A wire network of seven cells at flux 1/5 per square

· · 1 · · ·
· 2 3 3 3 4
5 6 3 7 3 ·

Equal digits mark the unit squares of one cell, and thin wires follow the cells' outlines. With f = 1/5 flux quanta per square, bound the lowest eigenvalue λ of (−i d/ds − a)², where a is the vector potential along a wire and junctions are Kirchhoff. In a superconductor, λ sets the Little–Parks shift of Tc.

Bounds are rounded outwards (lower ones down, upper ones up). Percentages come from the printed bounds.

From the picture's lower left corner, the junctions are at A(2, 2), B(3, 2), C(5, 2), D(1, 1), E(2, 1), F(5, 1), G(1, 0), H(2, 0), I(3, 0), J(4, 0). A ring of length P whose flux is δ from an integer costs at least (2πδ/P)². Share out each wire's kinetic energy among rings:

cells enclosed | wires | P | flux | level | share | share×level ≥
1 | AB AB′ | 4 | 1/5 | π²/100 | 1/3 | 0.0328
2 | AD AE DE | 4 | 1/5 | π²/100 | 1/6 | 0.0164
4 | CF CF′ | 4 | 1/5 | π²/100 | 1/3 | 0.0328
5 | DG DG′ | 4 | 1/5 | π²/100 | 1/6 | 0.0164
7 | IJ IJ′ | 4 | 1/5 | π²/100 | 1/3 | 0.0328
2, 6 | AD AE DG EH GH | 6 | 2/5 | 4π²/225 | 1/6 | 0.0292
5, 6 | DE DG′ EH GH | 6 | 2/5 | 4π²/225 | 1/6 | 0.0292
1, 3, 7 | AB′ AE BC CF EH FJ HI IJ | 12 | 7/5 | π²/225 | 1/3 | 0.0146
2, 3, 6 | AB AD BC CF DG FJ GH HI IJ′ | 14 | 7/5 | 4π²/1225 | 1/3 | 0.0107
3, 4, 7 | AB AE BC CF′ EH FJ HI IJ | 12 | 7/5 | π²/225 | 1/3 | 0.0146

No wire's shares may exceed 1 in all, and each wire collects share×level from every ring through it. The phase θ is for later.

wire | cells beside it | ℓ | θ = 2πf∫x dy | share used | cost per probability
AB | 1, 3 | 1 | 0 | 1 | 0.0328 + 0.0107 + 0.0146 = 0.0581
AB′ | 1 | 3 | −2π/5 | 2/3 | 0.0328 + 0.0146 = 0.0474
AD | 2 | 2 | −2π/5 | 2/3 | 0.0164 + 0.0292 + 0.0107 = 0.0563
AE | 2, 3 | 1 | −4π/5 | 1 | 0.0164 + 0.0292 + 0.0146 + 0.0146 = 0.0748
BC | 3 | 2 | 0 | 1 | 0.0146 + 0.0107 + 0.0146 = 0.0399
CF | 3, 4 | 1 | −2π | 1 | 0.0328 + 0.0146 + 0.0107 = 0.0581
CF′ | 4 | 3 | −12π/5 | 2/3 | 0.0328 + 0.0146 = 0.0474
DE | 2, 6 | 1 | 0 | 1/3 | 0.0164 + 0.0292 = 0.0456
DG | 5, 6 | 1 | −2π/5 | 2/3 | 0.0164 + 0.0292 + 0.0107 = 0.0563
DG′ | 5 | 3 | 0 | 1/3 | 0.0164 + 0.0292 = 0.0456
EH | 3, 6 | 1 | −4π/5 | 1 | 0.0292 + 0.0292 + 0.0146 + 0.0146 = 0.0876
FJ | 3 | 2 | −2π | 1 | 0.0146 + 0.0107 + 0.0146 = 0.0399
GH | 6 | 1 | 0 | 2/3 | 0.0292 + 0.0292 + 0.0107 = 0.0691
HI | 3 | 1 | 0 | 1 | 0.0146 + 0.0107 + 0.0146 = 0.0399
IJ | 7 | 1 | 0 | 1 | 0.0328 + 0.0146 + 0.0146 = 0.0620
IJ′ | 3, 7 | 3 | −2π/5 | 2/3 | 0.0328 + 0.0107 = 0.0435

The cheapest wire bounds the whole, so λ ≥ 0.0399, set by BC, FJ and HI. From above, London's trial state has constant modulus. If its phase winds (0, 0, 1, 0, 0, 0, 0) times around the cells, its loop currents 2πj obey Kirchhoff's equations, with lengths as resistances and winding − flux as the source:

4j₁ − j₃ = −1/5
4j₂ − j₃ − j₆ = −1/5
−j₁ − j₂ + 12j₃ − j₄ − j₆ − 3j₇ = 1 − 1
−j₃ + 4j₄ = −1/5
4j₅ − j₆ = −1/5
−j₂ − j₃ − j₅ + 4j₆ = −1/5
−3j₃ + 4j₇ = −1/5

Thus j ≈ (−0.06190, −0.08758, −0.04760, −0.06190, −0.07568, −0.10271, −0.08570), and Σj×(right side) ≈ 0.09509. Times 4π², over the total length 27, this gives λ ≤ 0.1391. The windings (0, 0, 2, 0, 0, 0, 0) give the next-lowest value, 0.1708.

Solving on each wire gives an exact count. The levels below k² number Σ⌊kℓ/π⌋ plus the negative pivots of the Hermitian matrix with diagonal Σ cot kℓ and off-diagonals −Σexp(iθ)/sin kℓ.

Here every kℓ is below π, so only the pivots count.

k | pivots, A to J | count
0.3397 | 7.51, 3.01, 3.84, 6.95, 4.73, 1.26, 3.63, 4.15, 4.11, 0.0023 | 0
0.3398 | 7.51, 3.01, 3.84, 6.94, 4.73, 1.25, 3.63, 4.15, 4.10, −0.0012 | 1

The count gives 0.115396 ≤ λ ≤ 0.115465. The rings reach 35% of that upper bound, and London's exceeds it by 20%.

The three methods at this and other fields:

flux f | rings' bound, best shares | λ | London's bound | windings
1/16 | 0.0229 | 0.0412 to 0.0413 | 0.0439 | (0, 0, 0, 0, 0, 0, 0)
1/8 | 0.0278 | 0.0437 to 0.0438 | 0.0458 | (0, 0, 1, 0, 0, 0, 0)
3/16 | 0.0508 | 0.0997 to 0.0998 | 0.115 | (0, 0, 1, 0, 0, 0, 0)
1/5 | 0.0402 | 0.115396 to 0.115465 | 0.140 | (0, 0, 1, 0, 0, 0, 0)
1/4 | 0.0702 | 0.149 to 0.150 | 0.183 | (0, 0, 2, 0, 0, 0, 0)
3/8 | 0.0375 | 0.266 to 0.267 | 0.351 | (0, 0, 2, 0, 0, 1, 0)
1/2 | 0.0685 | 0.347 to 0.348 | 0.485 | (0, 0, 3, 1, 0, 1, 0)